Two-electron density-matrix bounds for the cyclopentadienyl anion (C₅H₅⁻) with C1–H1 at 1.9 Å, (12e, 11o)

The model geometry is planar D5h, with these bond lengths in Å: C1–C2, C1–C5, C2–C3, C3–C4, C4–C5 1.39; C1–H1, C2–H2, C3–H3, C4–H4, C5–H5 1.09. From there C1–H1 is set to 1.9 Å, the pieces moving rigidly. H is the Coulomb Hamiltonian of 12 electrons in the 11 natural orbitals of a ¹A₁ CASSCF/6-31G solution, with 12 inner orbitals (7 a₁, 5 b₂) kept full. This finite model is defined by its integrals in double precision, and its lower bounds say nothing about the continuum.

Orbitals (C2v labels; main atomic weights):
1 (a₁): σ(C1–C2, C1–C5); C1 2s 43%, C2/C5 2p 41%
2 (b₂): σ(C1–C2, C1–C5); C1 2p 49%, C2/C5 2p 38%
3 (b₁): π(C–C); C3/C4 2p 62%, C2/C5 2p 30%
4 (a₂): π(C2–C3, C4–C5); C2/C5 2p 72%, C3/C4 2p 27%
5 (b₁): π(C–C); C1 2p 51%, C3/C4 2p 30%
6 (a₁): σ(C1–H1); H1 1s 57%, C1 2p 33%
7 (a₁): σ*(C1–H1); H1 1s 42%, C1 2p 39%
8 (b₁): π*(C1–C2, C1–C5); C2/C5 2p 51%, C1 2p 41%
9 (a₂): π*(C–C); C3/C4 2p 72%, C2/C5 2p 27%
10 (b₂): σ*(C1–C2, C1–C5); C1 2p 45%, C2/C5 2p 29%
11 (a₁): σ*(C1–C2, C1–C5); C1 2s 32%, C2/C5 2p 29%, C2/C5 2s 19%

The determinant Φ with occupations |22222200000⟩ lies at −191.9773 hartree. E is H's lowest singlet eigenvalue, in millihartree (mEh) from there, and −E will be called the correlation energy. How closely does each positivity condition bound E, and what does it forbid?

Energy bounds are rounded outwards (lower ones down, upper ones up). The gaps and percentages that follow come from the printed numbers, and are rounded down where marked ≥.

⟨H⟩ is linear in the one- and two-electron density matrices (the moments), so its minimum under conditions that every state obeys is a lower bound, here certified in interval arithmetic. The minimizing moments are called the optimum. With annihilators a, occupations n = a†a and their total N, ⟨B†B⟩ ≥ 0 for any linear combination B of monomials aa (D), a†a† (Q) or a†a (G). For aaa (T1) or a†aa (T2), the three-electron terms cancel in ⟨B†B + BB†⟩ ≥ 0. The moments are spin-invariant, and obey the sum rules ⟨X(N − 12)⟩ = ⟨XS_z⟩ = 0 for X = 1 or a†a. So the 12 electrons form 21 singlet and 45 triplet pairs, and the 10 holes 15 and 30. The 1,033 distinct moments fill blocks of these sizes.
operators | A₁ | A₂ | B₁ | B₂
D, Q, spin 0 | 22 | 14 | 16 | 14
D, Q, spin 1 | 11 | 14 | 16 | 14
G, spin 0 | 33 | 28 | 32 | 28
G, spin 1 | 33 | 28 | 32 | 28
T1, spin 1/2 | 112 | 108 | 112 | 108
T1, spin 3/2 | 36 | 44 | 41 | 44
T2, spin 1/2 | 340 | 326 | 339 | 326
T2, spin 3/2 | 148 | 152 | 153 | 152

H couples Φ by V = 164 mEh to a function with occupations |22222020000⟩ that lies Δ = 539 above it, so those two alone reach about Δ/2 − √(V² + Δ²/4) = −46. Full CI (15,416 ¹A₁ functions) gives a state Ψ with the leading weights |22222200000⟩ 0.853, |22222020000⟩ 0.061, |22220202000⟩ 0.0070, |22211201100⟩ 0.0067, |22202200200⟩ 0.0063, |22112201100⟩ 0.0061 and occupations 1.983, 1.975, 1.975, 1.957, 1.944, 1.857, 0.146, 0.066, 0.058, 0.021, 0.019. Ψ proves E ≤ −158.524 and is numerically exact, so a lower bound's gap to that is its own slack. Among cheaper upper bounds, CISD (137 functions) gives −142.2, CISDT (889 functions) gives −144.3 and CISDTQ (3,453 functions) gives −157.73.

In the ladder, Pauli caps each spin orbital at one electron. An eigenvalue is the least value of a condition's mean square over B with coefficients of norm 1, and the last column has those below −10⁻⁵ of the next two conditions, at each optimum.
conditions | E ≥ | gap | gap over −E | seconds | eigenvalues
D | −7983 | 7824.476 | 4936% | 0.6 | Q −4.9, G −29
D+Pauli | −6231 | 6072.476 | 3831% | 0.7 | Q −1.0, G −9.2
DQ | −1869 | 1710.476 | 1079% | 1 | G −3.2, T1 −0.49
DG | −218.1 | 59.576 | 38% | 1.5 | Q −0.085, T1 −0.086
DQG | −197.5 | 38.976 | 25% | 1.4 | T1 −0.017, T2 −0.026
DQG+T1 | −174.23 | 15.706 | 9.9% | 3.8 | T2 −0.0086
DQG+T2 | −159.962 | 1.438 | 0.91% | 39 | T1 −0.00037
DQG+T1+T2 | −159.917 | 1.393 | 0.88% | 41 | –

D alone lets orbital 2 [σ(C1–C2, C1–C5)] hold 5.64 electrons, and Pauli closes 22% of the D gap.

The D+Pauli optimum violates Q, for example on orbital 4 [π(C2–C3, C4–C5)]. For B = a†₄↑a†₄↓, B†B = (1−n₄↑)(1−n₄↓) = 1 − n₄↑ − n₄↓ + n₄↑n₄↓ has the mean 0.012 in Ψ, but −0.988 in that optimum. In all, Q closes 72% of the D+Pauli gap. Imposing this inequality alone gives E ≥ −6163, or 1.6% of the gain from Q.

The DQ optimum violates G, for example on orbitals 4 [π(C2–C3, C4–C5)] and 10 [σ*(C1–C2, C1–C5)]. For B = a†₄↑a₁₀↑, B†B = (1−n₄↑)n₁₀↑ = n₁₀↑ − n₄↑n₁₀↑ has the mean 0.001 in Ψ, but −0.484 in that optimum. In all, G closes 98% of the DQ gap. Imposing this inequality alone gives E ≥ −1866, or 0.2% of the gain from G. All of G on these 2 orbitals gives E ≥ −1865, or 0.2% of that gain.

The DG optimum violates Q, for example on orbitals 6 [σ(C1–H1)] and 7 [σ*(C1–H1)]. For B = a†₆↑a†₇↑, B†B = (1−n₆↑)(1−n₇↑) = 1 − n₆↑ − n₇↑ + n₆↑n₇↑ has the mean 0.002 in Ψ, but −0.023 in that optimum. In all, Q closes 35% of the DG gap. Imposing this inequality alone gives E ≥ −214.5, or 17% of the gain from Q. All of Q on these 2 orbitals gives E ≥ −211.3, or 33% of that gain.

The DQG optimum violates T1, for example on orbitals 6 [σ(C1–H1)] and 7 [σ*(C1–H1)]. For B = a₇↓a₇↑a₆↑ (braces are anticommutators), {B†, B} = n₆↑n₇↑n₇↓ + (1−n₆↑)(1−n₇↑)(1−n₇↓) = 1 − n₆↑ − n₇↑ − n₇↓ + n₆↑n₇↑ + n₆↑n₇↓ + n₇↑n₇↓ has the mean 0.002 in Ψ, but −0.007 in that optimum. In all, T1 closes 60% of the DQG gap. Imposing this inequality alone gives E ≥ −197.2, or 1.3% of the gain from T1. All of T1 on these 2 orbitals gives E ≥ −197.1, or 1.7% of that gain.

The DQG optimum violates T2, for example on orbitals 3, 5 [π(C–C)], 8 [π*(C1–C2, C1–C5)] and 9 [π*(C–C)]. Take B₁ = a†₈↓a₉↓a₅↑ and B₂ = a†₈↓a₉↓a₃↑.
rounded mean of | Ψ | DQG
{B₁†, B₁} = n₅↑(1−n₈↓)n₉↓ + (1−n₅↑)n₈↓(1−n₉↓) = n₈↓ − n₅↑n₈↓ + n₅↑n₉↓ − n₈↓n₉↓ | 0.031 | 0.019
{B₂†, B₂} = n₃↑(1−n₈↓)n₉↓ + (1−n₃↑)n₈↓(1−n₉↓) | 0.019 | 0.007
{B₁†, B₂} = [(1−n₈↓)n₉↓ − n₈↓(1−n₉↓)]a†₅↑a₃↑ = −(n₈↓ − n₉↓)a†₅↑a₃↑ | −0.012 | −0.017
In the last column the cross term's size exceeds the Cauchy–Schwarz limit √(0.019×0.007) = 0.012. For B = B₁ + B₂, ⟨B†B + BB†⟩ = 0.019 + 0.007 − 2×0.017 = −0.008, against 0.026 in Ψ. In all, T2 closes 96% of the DQG gap. Imposing this 2×2 block alone gives E ≥ −197.3, or 0.5% of the gain from T2. All of T2 on these 4 orbitals gives E ≥ −196.1, or 3.7% of that gain.

The DQG+T1 optimum violates T2, for example on orbitals 5 [π(C–C)] and 6 [σ(C1–H1)]. For B = a†₆↓a₆↑a₅↑, {B†, B} = n₅↑n₆↑(1−n₆↓) + (1−n₅↑)(1−n₆↑)n₆↓ = n₆↓ + n₅↑n₆↑ − n₅↑n₆↓ − n₆↑n₆↓ has the mean 0.0019 in Ψ, but −0.0016 in that optimum. In all, T2 closes 91% of the DQG+T1 gap. Imposing this inequality alone gives E ≥ −174.20, or 0.2% of the gain from T2. All of T2 on these 2 orbitals gives E ≥ −174.20, or 0.2% of that gain.

The optima's moments, here and above, are uncertified. In this selection, n with no arrow counts both spins, and S is an orbital's spin.
rounded mean of | Ψ | DQG+T1+T2 | DQG+T1 | DQG | DQ
n₁ | 1.983 | 1.983 | 1.980 | 1.974 | 1.315
n₂ | 1.975 | 1.974 | 1.968 | 1.968 | 1.210
n₃ | 1.975 | 1.974 | 1.970 | 1.960 | 1.181
n₄ | 1.957 | 1.954 | 1.944 | 1.922 | 1.126
n₅ | 1.944 | 1.941 | 1.923 | 1.908 | 1.168
n₆ | 1.857 | 1.856 | 1.854 | 1.848 | 1.343
n₇ | 0.146 | 0.149 | 0.176 | 0.214 | 1.116
n₈ | 0.066 | 0.069 | 0.071 | 0.079 | 0.913
n₉ | 0.058 | 0.059 | 0.068 | 0.071 | 1.014
n₁₀ | 0.021 | 0.021 | 0.024 | 0.029 | 0.790
n₁₁ | 0.019 | 0.020 | 0.023 | 0.028 | 0.823
a†₇↑a†₇↓a₆↓a₆↑ | −0.247 | −0.247 | −0.248 | −0.242 | −0.070
a†₈↑a†₈↓a₅↓a₅↑ | −0.088 | −0.089 | −0.086 | −0.102 | −0.168
a†₉↑a†₉↓a₄↓a₄↑ | −0.083 | −0.084 | −0.092 | −0.106 | 0.012
S₅·S₈ | −0.008 | −0.008 | −0.006 | −0.011 | 0.123
S₄·S₈ | −0.007 | −0.007 | −0.008 | −0.003 | −0.071

So −159.917 ≤ E ≤ −158.524. CISD provably holds at least 142.2/197.5 ≥ 72.0% of the correlation energy by DQG, and 142.2/159.917 ≥ 88.9% by DQG+T1+T2.